Two charged anyons with statistics parameter 2/3 in a trap, between two solvable couplings

Two anyons in a plane gain the phase exp(iπα), α = 2/3, on exchange, and their wavefunction vanishes at contact. They have H = ½(p₁² + p₂² + r₁² + r₂²) + V in oscillator units, with V = 10/r at distance r. E is the lowest level with relative angular momentum −2 + α and an unexcited centre of mass.

Bounds are rounded outwards (lower ones down, upper ones up), and λ's fraction of the way between the solvable couplings is rounded down. Relative errors come from the printed numbers.

Write the state as f(r) times the free r^(4/3) exp(−r²/4). On f, H = 10/3 + K + V, and means ⟨…⟩ have the weight r^(11/3) exp(−r²/2). Here Krᵏ = k rᵏ − k(k + 8/3) rᵏ⁻². With V = λ/r and ε = E − 10/3, f = Σcₖrᵏ needs k(k + 8/3)cₖ = λcₖ₋₁ + (k − 2 − ε)cₖ₋₂, with c₀ = 1.

To end at degree 4 the series needs ε = 4, and then c₁ = (3/11)λ, c₂ = −3/7 + (9/308)λ², c₃ = −(96/1309)λ + (9/5236)λ³, c₄ = 9/280 − (207/41888)λ² + (27/418880)λ⁴ and c₅ = (2367/860200)λ − (837/4817120)λ³ + (81/48171200)λ⁵. The largest zero of c₅, λ² = 155/3 + √1033, λ ≈ 9.15461545, gives the nodeless ground state f ≈ 1 + 2.497r + 2.020r² + 0.6474r³ + 0.07071r⁴.

To end at degree 5 the series needs ε = 5, and then c₁ = (3/11)λ, c₂ = −15/28 + (9/308)λ², c₃ = −(501/5236)λ + (9/5236)λ³, c₄ = 27/448 − (9/1309)λ² + (27/418880)λ⁴, c₅ = (63243/9634240)λ − (81/301070)λ³ + (81/48171200)λ⁵ and c₆ = −27/23296 + (129483/500980480)λ² − (27/4209920)λ⁴ + (81/2504902400)λ⁶. The largest zero of c₆, λ ≈ 12.0361334, gives likewise f ≈ 1 + 3.283r + 3.697r² + 1.845r³ + 0.4170r⁴ + 0.03465r⁵.

ε(λ) is concave, being a minimum of linear functions, and λ = 10 lies at least 0.29338 of the way from 9.15461545 to 12.0361334, so ε ≥ 4 + 0.29338 ≥ 4.2933. The two exact states, used as trial states, give the tangents 4 + 0.84538455 × 0.36093144 ≤ 4.3052 and 5 − 2.0361334 × 0.33441116 ≤ 4.3191, whose slopes are their means of 1/r. The chord can be rescaled. Give the first problem 0.71 of the relative kinetic energy and 0.695 of the trap, and the second the rest. They use 9.15461545(0.71³ × 0.695)^¼ + 12.0361334(0.29³ × 0.305)^¼ ≈ 9.9999 of λ, so ε ≥ (19/3)√(0.71 × 0.695) + (22/3)√(0.29 × 0.305) − 7/3 ≥ 4.2965.

At λ = 10 itself, take ε = 4.29, the best from a scan, and stop at degree 5, working with exact coefficients and rounding only for display:
f ≈ 1 + (30/11)r + 2.4624r² + 0.92068r³ + 0.13379r⁴ + 0.0039200r⁵
(K + V − 4.29)f ≈ 0.0003993r⁴ + 0.002783r⁵.
Both are positive, so Barta gives ε ≥ 4.29.
With 4.356 and degree 4:
f ≈ 1 + (30/11)r + 2.4554r² + 0.90594r³ + 0.12279r⁴
(K + V − 4.356)f ≈ −0.0005034r³ − 0.04371r⁴.
Their signs differ everywhere, so the mean energy is lower and ε ≤ 4.356.

⟨Krᵏ⟩ = 0 and ⟨r⟩ = μ = √2 Γ(17/6)/Γ(7/3) ≈ 2.048363 give ⟨r²⟩ = 14/3, ⟨r³⟩ = (17/3)μ, ⟨r⁴⟩ = 280/9, ⟨r⁵⟩ = (391/9)μ, ⟨r⁶⟩ = 7280/27, ⟨r⁷⟩ = (11339/27)μ and ⟨r⁸⟩ = 232960/81, and so on. So Barta's unrounded f has ⟨f²⟩ ≈ 1793.4, mean 4.29 + 0.01146137 and variance 3.869×10⁻⁵. The series ends at degree 6 with one change of sign at λ ≈ 9.706, where the second level is therefore at least 6, and it rises with λ, so Temple subtracts 3.869×10⁻⁵/(6 − 4.30146137).

Against the estimate ε ≈ 4.30143990 from 14 powers:
method | ε | relative error
chord | ≥ 4.2933 | 0.19%
rescaled chord | ≥ 4.2965 | 0.11%
series of degree 5 | ≥ 4.29 | 0.27%
Temple | ≥ 4.3014385 | 3.3×10⁻⁵%
better tangent | ≤ 4.3052 | 0.087%
series of degree 4 | ≤ 4.356 | 1.3%
mean of Barta's f | ≤ 4.301462 | 0.00051%
Hence 7.6347718 ≤ E ≤ 7.634796.